Casimir inequalities for a spin-(½, ½, 3/2) Heisenberg strip with three sites, three triangles and three squares per cell

Each cell n ∈ ℤ has spins aₙ, bₙ and cₙ of lengths ½, ½ and 3/2 (ħ = 1), and

H = Σₙ [aₙ·bₙ + aₙ·cₙ + bₙ·cₙ + aₙ·bₙ₊₁ + bₙ·aₙ₊₁ + bₙ·cₙ₊₁ + cₙ·aₙ₊₁].

Bound the ground-state energy per cell, e, in exact rationals by adding angular momenta.

Bounds and percentage ranges are rounded outwards (lower ends down, upper ends up), but a fraction's decimal after ≈ is rounded to the nearest. The gap and percentages come from the printed bounds.

Averaged over n, let x = ⟨aₙ·bₙ⟩, y = ⟨aₙ·cₙ + bₙ·cₙ⟩/2, z = ⟨aₙ·bₙ₊₁⟩, u = ⟨bₙ·aₙ₊₁⟩ and v = ⟨bₙ·cₙ₊₁ + cₙ·aₙ₊₁⟩/2, so that e = x + 2y + z + u + 2v. A block here is two groups of spins, with one coupling inside each and one between them. The pairs in a group of total length A add up to [A(A + 1) − Σs(s + 1)]/2, and groups of lengths A ≥ B have a scalar product in [−B(A + 1), AB]. A block's lowest level, averaged over its images under the lattice's symmetries, is a linear inequality on the means, and a linear program combines these.

Single bonds give x ≥ −3/4, y ≥ −5/4, z ≥ −3/4, u ≥ −3/4 and v ≥ −5/4, so e ≥ −3/4 − 5/2 − 3/4 − 3/4 − 5/2 = −29/4 = −7.25.

Blocks of three spins:
- With a₁ + b₁ of length 0 or 1, 2 c₁·(a₁ + b₁) + 5 a₁·b₁ is at least 0 − 15/4 = −15/4 or −5 + 5/4 = −15/4, so 5x + 4y ≥ −15/4 (the last optimum had −35/4).
- a₁·(c₁ + b₂) ≥ −½×(2 + 1), so y + z ≥ −3/2 (was −2).
- With b₁ + a₂ of length 0 or 1, 2 c₁·(b₁ + a₂) + 5 b₁·a₂ is at least 0 − 15/4 = −15/4 or −5 + 5/4 = −15/4, so 2y + 5u + 2v ≥ −15/4 (was −35/4).
- a₂·(c₁ + c₂) ≥ −½×(3 + 1), so y + v ≥ −2 (was −5/2).
- a₂·(c₁ + b₃) ≥ −½×(2 + 1), so z + v ≥ −3/2 (was −2).
Then e = (1/5)(5x + 4y) + (1/10)(y + z) + (1/5)(2y + 5u + 2v) + (7/10)(y + v) + (9/10)(z + v) ≥ −3/4 − 3/20 − 3/4 − 7/5 − 27/20 = −22/5 = −4.4. An optimal point is x = 1/20, y = −1, z = −1/2, u = 1/20, v = −1.

Blocks of four spins:
- a₂·(c₁ + c₂ + b₃) ≥ −½×(7/2 + 1), so y + z + v ≥ −9/4 (was −5/2).
- With b₁ + a₂ of length 0 or 1, (b₁ + a₂)·(c₁ + c₂) + 4 b₁·a₂ is at least 0 − 3 = −3 or −4 + 1 = −3, so y + 2u + v ≥ −3/2 (was −19/10).
Then e = (1/5)(5x + 4y) + (1/5)(y + z + v) + (1/2)(y + 2u + v) + (1/2)(y + v) + (4/5)(z + v) ≥ −3/4 − 9/20 − 3/4 − 1 − 6/5 = −83/20 = −4.15. An optimal point is x = −3/20, y = −3/4, z = −1/4, u = 1/4, v = −5/4. Such blocks of five or six gain nothing in x, y, z, u and v alone.

Bring in the uncoupled p = ⟨aₙ·cₙ₊₁ + cₙ·bₙ₊₁⟩/2 and q = ⟨cₙ·cₙ₊₁⟩, which must cancel in the end:
- With c₁ + b₂ + c₂ of length ½, 3/2, 5/2 or 7/2, 7 a₂·(c₁ + b₂ + c₂) + c₁·b₂ + c₁·c₂ + b₂·c₂ is at least −21/4 − 15/4 = −9, −35/4 − 9/4 = −11, −49/4 + 1/4 = −12 or −63/4 + 15/4 = −12, so 7x + 8y + 7v + p + q ≥ −12.
- With b₂ + c₂ of length 1 or 2, −4 c₁·(b₂ + c₂) + 3 b₂·c₂ is at least −6 − 15/4 = −39/4 or −12 + 9/4 = −39/4, so 3y − 4p − 4q ≥ −39/4.
Then e = (1/10)(5x + 4y) + (1/14)(7x + 8y + 7v + p + q) + (19/40)(y + z + v) + (1/2)(y + 2u + v) + (1/56)(3y − 4p − 4q) + (21/40)(z + v) ≥ −3/8 − 6/7 − 171/160 − 3/4 − 39/224 − 63/80 = −321/80 = −4.0125. An optimal point is x = −3/20, y = −3/4, z = −21/40, u = 9/80, v = −39/40, p = 3/10, q = 63/40.

Bring in the uncoupled r = ⟨aₙ·aₙ₊₁ + bₙ·bₙ₊₁⟩/2 and t = ⟨aₙ·cₙ₊₂ + cₙ·bₙ₊₂⟩/2, which must cancel in the end:
- With c₁ + b₂ + c₂ + b₃ of length 0, 1, 2, 3 or 4, 8 a₂·(c₁ + b₂ + c₂ + b₃) + c₁·b₂ + c₁·c₂ + c₁·b₃ + b₂·c₂ + b₂·b₃ + c₂·b₃ is at least −9/2, −23/2, −27/2, −29/2 or −29/2, so 8x + 9y + 8z + 8v + 2p + q + r + t ≥ −29/2.
- With b₁ + c₁ + b₂ + c₂ of length 0, 1, 2, 3 or 4, 6 a₂·(b₁ + c₁ + b₂ + c₂) + b₁·c₁ + b₁·b₂ + b₁·c₂ + c₁·b₂ + c₁·c₂ + b₂·c₂ is at least −9/2, −19/2, −21/2, −21/2 or −19/2, so 6x + 8y + 6u + 7v + p + q + r ≥ −21/2.
- With a₁ + b₁ of length 0 or 1, −2 a₂·(a₁ + b₁) + a₁·b₁ is at least 0 − 3/4 = −3/4 or −1 + 1/4 = −3/4, so x − 2u − 2r ≥ −3/4.
- With a₁ + c₁ and b₂ + c₂ of lengths (1, 1), (1, 2), (2, 1) or (2, 2), −2 (a₁ + c₁)·(b₂ + c₂) + a₁·c₁ + 2 b₂·c₂ is at least −2 − 5/4 − 5/2 = −23/4, −4 − 5/4 + 3/2 = −15/4, −4 + 3/4 − 5/2 = −23/4 or −8 + 3/4 + 3/2 = −23/4, so 3y − 2z − 4p − 2q ≥ −23/4.
- With b₁ + a₂ and c₁ + c₂ of lengths (0, 0), (0, 1), (0, 2), (0, 3), (1, 0), (1, 1), (1, 2) or (1, 3), 3 (b₁ + a₂)·(c₁ + c₂) + 6 b₁·a₂ + c₁·c₂ is at least −33/4, −29/4, −21/4, −9/4, −9/4, −29/4, −33/4 or −33/4, so 6y + 6u + 6v + q ≥ −33/4.
- With b₂ + c₂ + b₃ of length ½, 3/2 or 5/2, −5 c₁·(b₂ + c₂ + b₃) + 3 (b₂·c₂ + b₂·b₃ + c₂·b₃) is at least −15/4 − 27/4 = −21/2, −45/4 − 9/4 = −27/2 or −75/4 + 21/4 = −27/2, so 3y − 2p − 5q + 3r − 5t ≥ −27/2.
- With c₁ + b₃ of length 1 or 2, 4 a₂·(c₁ + b₃) + c₁·b₃ is at least −4 − 5/4 = −21/4 or −6 + 3/4 = −21/4, so 4z + 4v + t ≥ −21/4.
- With c₁ + b₂ of length 1 or 2, −4 b₃·(c₁ + b₂) + c₁·b₂ is at least −2 − 5/4 = −13/4 or −4 + 3/4 = −13/4, so p − 4r − 4t ≥ −13/4.
Then e = (1585/16604)(8x + 9y + 8z + 8v + 2p + q + r + t) + (507/16604)(6x + 8y + 6u + 7v + p + q + r) + (63/1186)(x − 2u − 2r) + (209/4151)(3y − 2z − 4p − 2q) + (3943/16604)(y + 2u + v) + (310/4151)(6y + 6u + 6v + q) + (83/4151)(3y − 2p − 5q + 3r − 5t) + (1399/16604)(4z + 4v + t) + (331/16604)(p − 4r − 4t) ≥ −45965/33208 − 1521/4744 − 189/4744 − 4807/16604 − 11829/33208 − 5115/8302 − 2241/8302 − 4197/9488 − 4303/66416 = −17949/4744 ≈ −3.7835. An optimal point is x = −37/593, y = −1389/2372, z = −325/1186, u = 707/4744, v = −719/593, p = 743/2372, q = 975/593, r = 231/1186, t = 1651/2372.

All two-group blocks of up to six among nine consecutive spins (ordered a₁, b₁, c₁, a₂, …), with 17 unknowns, give e ≥ −3.7136 from 17 inequalities, a separate certificate that is not printed. The uncoupled p, q, r and t were picked with hindsight, by trying subsets of the means in this program's certificate.

From above, take products of blocks in which two groups at full length are coupled to their least total spin. The projection theorem gives the moments, and a bond between blocks has their product. Periods of 1, 2 and 3 cells were searched.
- Single spins, repeated every cell: point a₁, b₁ up and c₁ down. Then x = 1/4, y = −3/4, z = 1/4, u = 1/4 and v = −3/4, so e ≤ −9/4 = −2.25.
- Pairs, repeated every cell: couple c₁ with b₁ to total spin 1, pointing down, so that ⟨b₁·c₁⟩ = −5/4, ⟨cᶻ₁⟩ = −5/4 and ⟨bᶻ₁⟩ = 1/4; point a₁ up. Then x = 1/8, y = (−5/4 − 5/8)/2 = −15/16, z = 1/8, u = 1/8 and v = (−5/8 − 5/16)/2 = −15/32, so e ≤ −39/16 = −2.4375.
- Up to four spins, repeated every two cells: couple c₁ + c₂ (spin 3) with b₁ + a₂ (spin 1) to total spin 2, pointing down, so that, for example, ⟨b₁·c₁⟩ = −1, ⟨cᶻ₁⟩ = −4/3 and ⟨bᶻ₁⟩ = 1/3; point a₁, b₂ up. Then x = 1/6, y = (−2×1 − 2×2/3)/4 = −5/6, z = (1/4 + 1/9)/2 = 13/72, u = 1/4 and v = (−2×1 − 2×2/3)/4 = −5/6, so e ≤ −197/72 ≈ −2.7361.

Numerically, locally translation-invariant density matrices on 9 spins certify e ≥ −3.521 (2 s for the best cluster tried), and a matrix-product state of bond dimension 32 certifies e ≤ −3.390 (2 s). The gap between the rational bounds −3.7136 (from all two-group blocks) and −197/72 is 0.977, about 29% of |e| ≈ 3.390. By the numerical bounds, the rational lower bound's own error is 19 to 34% of that gap.

The matrix-product state has x = 0.065, y = −0.788, z = −0.041, u = 0.215, v = −1.026, p = −0.194, q = 1.662, r = 0.160 and t = −0.051 (uncertified). Its excess over −17949/4744, which includes its own error, is the sum of each inequality's slack times its multiplier:

inequality | slack | multiplier | product
8x + 9y + 8z + 8v + 2p + q + r + t ≥ −29/2 | 0.775 | 1585/16604 | 0.074
6x + 8y + 6u + 7v + p + q + r ≥ −21/2 | 0.322 | 507/16604 | 0.010
x − 2u − 2r ≥ −3/4 | 0.065 | 63/1186 | 0.003
3y − 2z − 4p − 2q ≥ −23/4 | 0.920 | 209/4151 | 0.046
y + 2u + v ≥ −3/2 | 0.116 | 3943/16604 | 0.028
6y + 6u + 6v + q ≥ −33/4 | 0.318 | 310/4151 | 0.024
3y − 2p − 5q + 3r − 5t ≥ −27/2 | 3.949 | 83/4151 | 0.079
4z + 4v + t ≥ −21/4 | 0.931 | 1399/16604 | 0.078
p − 4r − 4t ≥ −13/4 | 2.620 | 331/16604 | 0.052

These products, from the rounded means, add up to 0.394.

With coupling J on the v bonds, e = x + 2y + z + u + 2Jv. Keep to coupled pairs. Other blocks then matter too:
- b₁·(c₁ + a₂) ≥ −½×(2 + 1), so y + u ≥ −3/2.
- With c₁ + a₂ of length 1 or 2, 4 b₁·(c₁ + a₂) + c₁·a₂ is at least −4 − 5/4 = −21/4 or −6 + 3/4 = −21/4, so 4y + 4u + v ≥ −21/4.
- b₂·(a₁ + c₂ + a₃) ≥ −½×(5/2 + 1), so y + z + u ≥ −7/4.

J | optimal x, y, z, u, v | e ≥
0 to 1/40 | 1/4, −5/4, −1/4, −1/4, 3/4 | −11/4 + (3/2)J
1/40 to 1/10 | 7/60, −13/12, −5/12, −1/4, 1/12 | −163/60 + (1/6)J
1/10 to 1/4 | −3/20, −3/4, −3/4, −1/4, −1/4 | −53/20 − (1/2)J
1/4 to 3/4 | −3/20, −3/4, −3/4, 0, −3/4 | −12/5 − (3/2)J
3/4 to 4 | −3/20, −3/4, −1/4, 1/4, −5/4 | −33/20 − (5/2)J